A ground-state mean from energy bounds: a cluster–Ising model on an infinite chain with second-neighbour bonds

Each site has a spin ½ with Pauli matrices X, Y, Z, and a string is a product of these. H is the sum of h over all shifts of the site numbers. Its ground-state energy is e₀ for each copy of h. Enclose ⟨O⟩ in any ground state that those shifts leave unchanged, for
  (a) h = −Z₁Z₂X₃Z₄Z₅ − 2Z₁Z₂ − 2Z₁Z₃
    O = Z₁Z₂X₃Z₄Z₅
  (b) h = −Z₁Z₂X₃Z₄Z₅ − 4Z₁Z₂ − 2Z₁Z₃
    O = Z₁Z₂X₃Z₄Z₅
  (c) h = −Z₁Z₂X₃Z₄Z₅ − Z₁Z₂ − Z₁Z₃
    O = Z₁Z₂X₃Z₄Z₅
  (d) h = −3Z₁Z₂X₃Z₄Z₅ − 4Z₁Z₂ − 2Z₁Z₃
    O = Z₁Z₂X₃Z₄Z₅

Bounds are rounded outwards (lower ones down, upper ones up). Percentages come from the rounded numbers as printed.

(a) For an upper bound, take the uniform mixture with Z₁Z₂ = Z₂Z₃ = 1, repeated every two sites. Only products of the fixed strings have nonzero means, so ⟨Z₁Z₂X₃Z₄Z₅⟩ = ⟨Z₂Z₃X₄Z₅Z₆⟩ = 0, ⟨Z₁Z₃⟩ = ⟨Z₂Z₄⟩ = 1. The terms of h and of its shift by 1 give e₀ ≤ [−2 − 2 − 2 − 2]/2 = −4.

From here on, consider only states that H's shifts leave unchanged, so that a string and its shifts have the same mean. If K = h + λO has ⟨K⟩ ≥ L in every such state, then in a ground state λ⟨O⟩ is at least L minus the trial energy.

For λ = 1, K = −2Z₁Z₂ − 2Z₁Z₃. On any set of mutually anticommuting strings P, Σ⟨P⟩² ≤ 1, because the operator Σ⟨P⟩P has the mean Σ⟨P⟩² and squares to that same number. These inequalities can be added with weights. The weighted sets
  1 × {Z₁Z₂}
  1 × {Z₁Z₃}
add up to ⟨Z₁Z₂⟩² + ⟨Z₁Z₃⟩² ≤ 2. By Cauchy–Schwarz, with each squared coupling divided by its coefficient in that sum,
  ⟨K⟩² ≤ 2·(4 + 4) = 16,
so ⟨O⟩ ≥ (−√16 + 4) ≥ 0.000.

For λ = −1, K = −2Z₁Z₂X₃Z₄Z₅ − 2Z₁Z₂ − 2Z₁Z₃. The weighted sets
  1 × {Z₁Z₂X₃Z₄Z₅, Z₁Z₃}
  1 × {Z₁Z₂X₃Z₄Z₅, Z₂Z₃}
add up to 2⟨Z₁Z₂X₃Z₄Z₅⟩² + ⟨Z₁Z₂⟩² + ⟨Z₁Z₃⟩² ≤ 2. By Cauchy–Schwarz,
  ⟨K⟩² ≤ 2·(4/2 + 4 + 4) = 20,
so ⟨O⟩ ≤ (√20 − 4) ≤ 0.473.

Hence 0.000 ≤ ⟨O⟩ ≤ 0.473, which is 24% of [−1, 1]. Numerically (uncertified, on a ring of 12 sites) ⟨O⟩ ≈ 0.125.

(b) For an upper bound, take the uniform mixture with Z₁Z₂ = Z₂Z₃ = 1, repeated every two sites. Then ⟨Z₁Z₂X₃Z₄Z₅⟩ = ⟨Z₂Z₃X₄Z₅Z₆⟩ = 0, ⟨Z₁Z₃⟩ = ⟨Z₂Z₄⟩ = 1. The terms of h and of its shift by 1 give e₀ ≤ [−4 − 2 − 4 − 2]/2 = −6.

For λ = 1, K = −4Z₁Z₂ − 2Z₁Z₃. The weighted sets
  2 × {Z₁Z₂}
  1 × {Z₁Z₃}
add up to 2⟨Z₁Z₂⟩² + ⟨Z₁Z₃⟩² ≤ 3. By Cauchy–Schwarz,
  ⟨K⟩² ≤ 3·(16/2 + 4) = 36,
so ⟨O⟩ ≥ (−√36 + 6) ≥ 0.000.

For λ = −1, K = −2Z₁Z₂X₃Z₄Z₅ − 4Z₁Z₂ − 2Z₁Z₃. The weighted sets
  1 × {Z₁Z₂X₃Z₄Z₅, Z₁Z₃}
  2 × {Z₁Z₂X₃Z₄Z₅, Z₂Z₃}
add up to 3⟨Z₁Z₂X₃Z₄Z₅⟩² + 2⟨Z₁Z₂⟩² + ⟨Z₁Z₃⟩² ≤ 3. By Cauchy–Schwarz,
  ⟨K⟩² ≤ 3·(4/3 + 16/2 + 4) = 40,
so ⟨O⟩ ≤ (√40 − 6) ≤ 0.325.

Hence 0.000 ≤ ⟨O⟩ ≤ 0.325, which is 16% of [−1, 1]. Numerically ⟨O⟩ ≈ 0.083.

(c) For an upper bound, start from the uniform mixture with Z₂Z₃ = Z₂Z₄ = 1, repeated every two sites. With c = cos θ and s = sin θ, U = exp(iθG/2) has U†PU = cP + i·sPG if P anticommutes with G. Apply U, with all its repeats, in turn for
  G = Z₂Z₃Y₄Z₆, c₁ = 24/25, s₁ = −7/25
  G = Z₁Y₃Z₄Z₅, c₂ = 40/41, s₂ = −9/41
Only products of the fixed strings have nonzero means in the starting state, so ⟨Z₁Z₂X₃Z₄Z₅⟩ = −c₁s₂ = 216/1025, ⟨Z₁Z₂⟩ = ⟨Z₂Z₃⟩ = c₁c₂ = 192/205, ⟨Z₁Z₃⟩ = c₂² = 1600/1681, ⟨Z₂Z₃X₄Z₅Z₆⟩ = −s₁c₂ = 56/205, ⟨Z₂Z₄⟩ = c₁² = 576/625. The terms of h and of its shift by 1 give e₀ ≤ [−216/1025 − 192/205 − 1600/1681 − 56/205 − 192/205 − 576/625]/2 ≤ −2.1152.

For λ = 1, K = −Z₁Z₂ − Z₁Z₃. The weighted sets
  1 × {Z₁Z₂}
  1 × {Z₁Z₃}
add up to ⟨Z₁Z₂⟩² + ⟨Z₁Z₃⟩² ≤ 2. By Cauchy–Schwarz,
  ⟨K⟩² ≤ 2·(1 + 1) = 4,
so ⟨O⟩ ≥ (−√4 + 2.1152) ≥ 0.115.

For λ = −1, K = −2Z₁Z₂X₃Z₄Z₅ − Z₁Z₂ − Z₁Z₃. The weighted sets
  1 × {Z₁Z₂X₃Z₄Z₅, Z₁Z₃}
  1 × {Z₁Z₂X₃Z₄Z₅, Z₂Z₃}
add up to 2⟨Z₁Z₂X₃Z₄Z₅⟩² + ⟨Z₁Z₂⟩² + ⟨Z₁Z₃⟩² ≤ 2. By Cauchy–Schwarz,
  ⟨K⟩² ≤ 2·(4/2 + 1 + 1) = 8,
so ⟨O⟩ ≤ (√8 − 2.1152) ≤ 0.714.

Hence 0.115 ≤ ⟨O⟩ ≤ 0.714, which is 30% of [−1, 1]. Numerically ⟨O⟩ ≈ 0.253.

(d) For an upper bound, start from the uniform mixture with Z₁Z₂ = Z₂Z₃ = 1, repeated every two sites. Apply U, with all its repeats, in turn for
  G = Z₂Z₃Y₄Z₆, c₁ = 24/25, s₁ = −7/25
  G = Z₁Y₃Z₄Z₅, c₂ = 40/41, s₂ = −9/41
Then ⟨Z₁Z₂X₃Z₄Z₅⟩ = −c₁s₂ = 216/1025, ⟨Z₁Z₂⟩ = ⟨Z₂Z₃⟩ = c₁c₂ = 192/205, ⟨Z₁Z₃⟩ = c₂² = 1600/1681, ⟨Z₂Z₃X₄Z₅Z₆⟩ = −s₁c₂ = 56/205, ⟨Z₂Z₄⟩ = c₁² = 576/625. The terms of h and of its shift by 1 give e₀ ≤ [−3·(216/1025) − 4·(192/205) − 2·(1600/1681) − 3·(56/205) − 4·(192/205) − 2·(576/625)]/2 ≤ −6.3456.

For λ = 2, K = −Z₁Z₂X₃Z₄Z₅ − 4Z₁Z₂ − 2Z₁Z₃. The weighted sets
  1 × {Z₁Z₂X₃Z₄Z₅, Z₁Z₃}
  2 × {Z₁Z₂X₃Z₄Z₅, Z₂Z₃}
add up to 3⟨Z₁Z₂X₃Z₄Z₅⟩² + 2⟨Z₁Z₂⟩² + ⟨Z₁Z₃⟩² ≤ 3. By Cauchy–Schwarz,
  ⟨K⟩² ≤ 3·(1/3 + 16/2 + 4) = 37,
so ⟨O⟩ ≥ (−√37 + 6.3456)/2 ≥ 0.131.

For λ = −3, K = −6Z₁Z₂X₃Z₄Z₅ − 4Z₁Z₂ − 2Z₁Z₃. The weighted sets
  1 × {Z₁Z₂X₃Z₄Z₅, Z₁Z₃}
  2 × {Z₁Z₂X₃Z₄Z₅, Z₂Z₃}
add up to 3⟨Z₁Z₂X₃Z₄Z₅⟩² + 2⟨Z₁Z₂⟩² + ⟨Z₁Z₃⟩² ≤ 3. By Cauchy–Schwarz,
  ⟨K⟩² ≤ 3·(36/3 + 16/2 + 4) = 72,
so ⟨O⟩ ≤ (√72 − 6.3456)/3 ≤ 0.714.

Hence 0.131 ≤ ⟨O⟩ ≤ 0.714, which is 29% of [−1, 1]. Numerically ⟨O⟩ ≈ 0.253.